Effective mass along ∇x from the ground state's density, in a face-centred cubic lattice with space group F23

In the infinite continuum, H = −∇² + (∇²√ρ)/√ρ has ground state √ρ, where

ρ = 1 + 0.35 C₁ − 0.15 C₂ + 0.08 C₃
C₁ = cos x cos y cos z
C₂ = sin x sin y sin z
C₃ = cos(4x + 2z) + cos(4x − 2z) + cyclic

For small k along ∇x the lowest band is φ|k|². Bound φ = m/m*, which is also a mean-field condensate's superfluid fraction at this density. “+ cyclic” adds the two images, under x → y → z → x, of all the terms before it in its sum.

Bounds are rounded outwards (lower ones down, upper ones up). Percentages come from the printed numbers.

For periodic u, the state √ρ exp(iκ(x + u)) has energy κ²J, where J = ⟨ρ|∇(x + u)|²⟩ is a mean over the cell. The best u is exact to order κ², so φ = min J. Subdividing the cell proves 0.36 ≤ ρ ≤ 1.84, so φ ≥ 0.36. By Cauchy–Schwarz, any conserved current also gives a lower bound. A uniform one gives φ ≥ 1/⟨1/ρ⟩ ≥ 0.95, and straight streamlines (Leggett) the mean of each line's harmonic mean, φ ≥ 0.96. At fixed x, ρ averages to 1, so no u(x) improves on φ ≤ 1.

Any u has a residual r = ∇·ρ∇(x + u), and correcting it would lower J by exactly ⟨r (−∇·ρ∇)⁻¹ r⟩. Replacing ρ there by its extremes puts the minimum between J − R/0.36 and J − R/1.84, where R = ⟨r (−∇²)⁻¹ r⟩. These 40 waves are needed, with −∇²f = tf:

wave | t | mean square
f₁ = cos x sin y sin z | 3 | 1/8
f₂ = sin x cos y cos z | 3 | 1/8
f₃ = sin 4x cos 2z | 20 | 1/4
f₄ = sin 2x cos 4y | 20 | 1/4
f₅ = sin 2x | 4 | 1/2
f₆ = sin 2x cos 2y | 8 | 1/4
f₇ = sin 2x cos 2z | 8 | 1/4
f₈ = sin 2y sin 2z | 8 | 1/4
f₉ = cos 3x sin y sin z | 11 | 1/8
f₁₀ = sin 3x cos y cos z | 11 | 1/8
f₁₁ = cos x sin 3y sin z | 11 | 1/8
f₁₂ = sin x cos 3y cos z | 11 | 1/8
f₁₃ = sin x cos y cos 3z | 11 | 1/8
f₁₄ = cos 2x sin 2y sin 2z | 12 | 1/8
f₁₅ = sin 2x cos 2y cos 2z | 12 | 1/8
f₁₆ = sin 4x | 16 | 1/2
f₁₇ = cos 3x sin 3y sin z | 19 | 1/8
f₁₈ = sin 3x cos 3y cos z | 19 | 1/8
f₁₉ = cos 3x sin y sin 3z | 19 | 1/8
f₂₀ = sin 3x cos y cos 3z | 19 | 1/8
f₂₁ = sin x cos 3y cos 3z | 19 | 1/8
f₂₂ = sin 4x cos 2y cos 2z | 24 | 1/8
f₂₃ = sin 2x cos 4y cos 2z | 24 | 1/8
f₂₄ = sin 2x cos 2y cos 4z | 24 | 1/8
f₂₅ = cos 5x sin y sin z | 27 | 1/8
f₂₆ = sin 5x cos y cos z | 27 | 1/8
f₂₇ = cos x sin 5y sin z | 27 | 1/8
f₂₈ = sin x cos 5y cos z | 27 | 1/8
f₂₉ = sin x cos y cos 5z | 27 | 1/8
f₃₀ = cos 5x sin y sin 3z | 35 | 1/8
f₃₁ = sin 5x cos y cos 3z | 35 | 1/8
f₃₂ = cos 3x sin 5y sin z | 35 | 1/8
f₃₃ = sin 3x cos 5y cos z | 35 | 1/8
f₃₄ = sin x cos 3y cos 5z | 35 | 1/8
f₃₅ = sin 6x cos 4y cos 2z | 56 | 1/8
f₃₆ = sin 4x cos 2y cos 6z | 56 | 1/8
f₃₇ = sin 2x cos 6y cos 4z | 56 | 1/8
f₃₈ = sin 8x | 64 | 1/2
f₃₉ = sin 8x cos 4z | 80 | 1/4
f₄₀ = sin 4x cos 8y | 80 | 1/4

∇x·∇C₁ = −f₂, ∇x·∇C₂ = f₁ and ∇x·∇C₃ = −8 f₃ − 4 f₄. So u = 0 has r = −0.15 f₁ − 0.35 f₂ − 0.64 f₃ − 0.32 f₄ and R = 0.15²×(1/8)/3 + 0.35²×(1/8)/3 + 0.64²×(1/4)/20 + 0.32²×(1/4)/20 ≈ 0.01244, giving 0.965 ≤ φ ≤ 0.994. Next vary u in f₂, f₃ and f₄.

−∇·(C₁∇f₂) = (1/4) f₅ + (1/2) f₆ + (1/2) f₇ + (3/4) f₁₅
−∇·(C₂∇f₂) = (1/2) f₈ − (3/4) f₁₄
−∇·(C₃∇f₂) = (3/2) f₁₀ + (3/2) f₁₂ − (3/2) f₁₃ + (1/2) f₁₈ − (1/2) f₂₀ + (1/2) f₂₁ + (5/2) f₂₆ − (5/2) f₂₈ + (5/2) f₂₉ + (9/2) f₃₁ + (9/2) f₃₃ + (9/2) f₃₄
−∇·(C₁∇f₃) = (7/2) f₁₀ + (9/2) f₂₀ + (11/2) f₂₆ + (13/2) f₃₁
−∇·(C₂∇f₃) = −(7/2) f₉ + (9/2) f₁₉ + (11/2) f₂₅ − (13/2) f₃₀
−∇·(C₃∇f₃) = 12 f₂₂ + 12 f₂₃ + 28 f₃₅ + 28 f₃₆ + 16 f₃₈ + 20 f₃₉
−∇·(C₁∇f₄) = (7/2) f₁₂ + (9/2) f₁₈ + (11/2) f₂₈ + (13/2) f₃₃
−∇·(C₂∇f₄) = −(7/2) f₁₁ + (9/2) f₁₇ + (11/2) f₂₇ − (13/2) f₃₂
−∇·(C₃∇f₄) = 4 f₁₆ − 12 f₂₃ + 12 f₂₄ + 28 f₃₅ + 28 f₃₇ + 20 f₄₀

With coefficients c₂, c₃ and c₄, J = 1 + 0.0875 c₂ + 0.32 c₃ + 0.16 c₄ + 0.375 c₂² + 5 c₃² + 5 c₄². Near its minimum, u = −0.12 f₂ − 0.03 f₃ − 0.02 f₄ has J ≈ 0.98860 and
r = −0.15 f₁ + 0.01 f₂ − 0.04 f₃ + 0.08 f₄ + 0.0105 f₅ + 0.021 f₆ + 0.021 f₇ − 0.009 f₈ + 0.01575 f₉ + 0.05115 f₁₀ + 0.0105 f₁₁ + 0.0389 f₁₂ − 0.0144 f₁₃ + 0.0135 f₁₄ + 0.0315 f₁₅ + 0.0064 f₁₆ − 0.0135 f₁₇ + 0.0363 f₁₈ − 0.02025 f₁₉ + 0.04245 f₂₀ + 0.0048 f₂₁ + 0.0288 f₂₂ + 0.0096 f₂₃ + 0.0192 f₂₄ − 0.02475 f₂₅ + 0.08175 f₂₆ − 0.0165 f₂₇ + 0.0145 f₂₈ + 0.024 f₂₉ + 0.02925 f₃₀ + 0.11145 f₃₁ + 0.0195 f₃₂ + 0.0887 f₃₃ + 0.0432 f₃₄ + 0.112 f₃₅ + 0.0672 f₃₆ + 0.0448 f₃₇ + 0.0384 f₃₈ + 0.048 f₃₉ + 0.032 f₄₀.
Then R ≈ 0.00137 (its largest parts being 68% from f₁, 5.8% from f₄ and 3.2% from f₃₁), so 0.9847 ≤ φ ≤ 0.9879. The best u has the symmetry of ∇x·∇ρ, and all such waves up to a cutoff give:

symmetrized waves in u | J ≤ | φ ≥ | φ ≤ | width/(1 − φ) | time
27 with t ≤ 20 | 0.98744 | 0.98686 | 0.98732 | 3.6% | 1 ms
63 with t ≤ 36 | 0.98730 | 0.98709 | 0.98726 | 1.3% | 2 ms
150 with t ≤ 68 | 0.987231 | 0.987188 | 0.987223 | 0.27% | 3 ms
308 with t ≤ 108 | 0.9872150 | 0.9872122 | 0.9872145 | 0.018% | 7 ms

So 1.0129510 ≤ m*/m ≤ 1.0129535. Second order in ρ − 1 gives 1 − 0.01244, which is provably too high, by about 2.7% of 1 − φ.

Changing the modulation gives:

ρ | second order | certified φ
1 + 0.175 C₁ − 0.075 C₂ + 0.04 C₃ | 0.9969 | [0.9968, 0.9969]
1 − 0.15 C₂ + 0.08 C₃ | 0.9927 | [0.9925, 0.9926]
1 + 0.35 C₁ + 0.08 C₃ | 0.9885 | [0.9882, 0.9883]
1 + 0.35 C₁ − 0.15 C₂ | 0.9940 | [0.9938, 0.9939]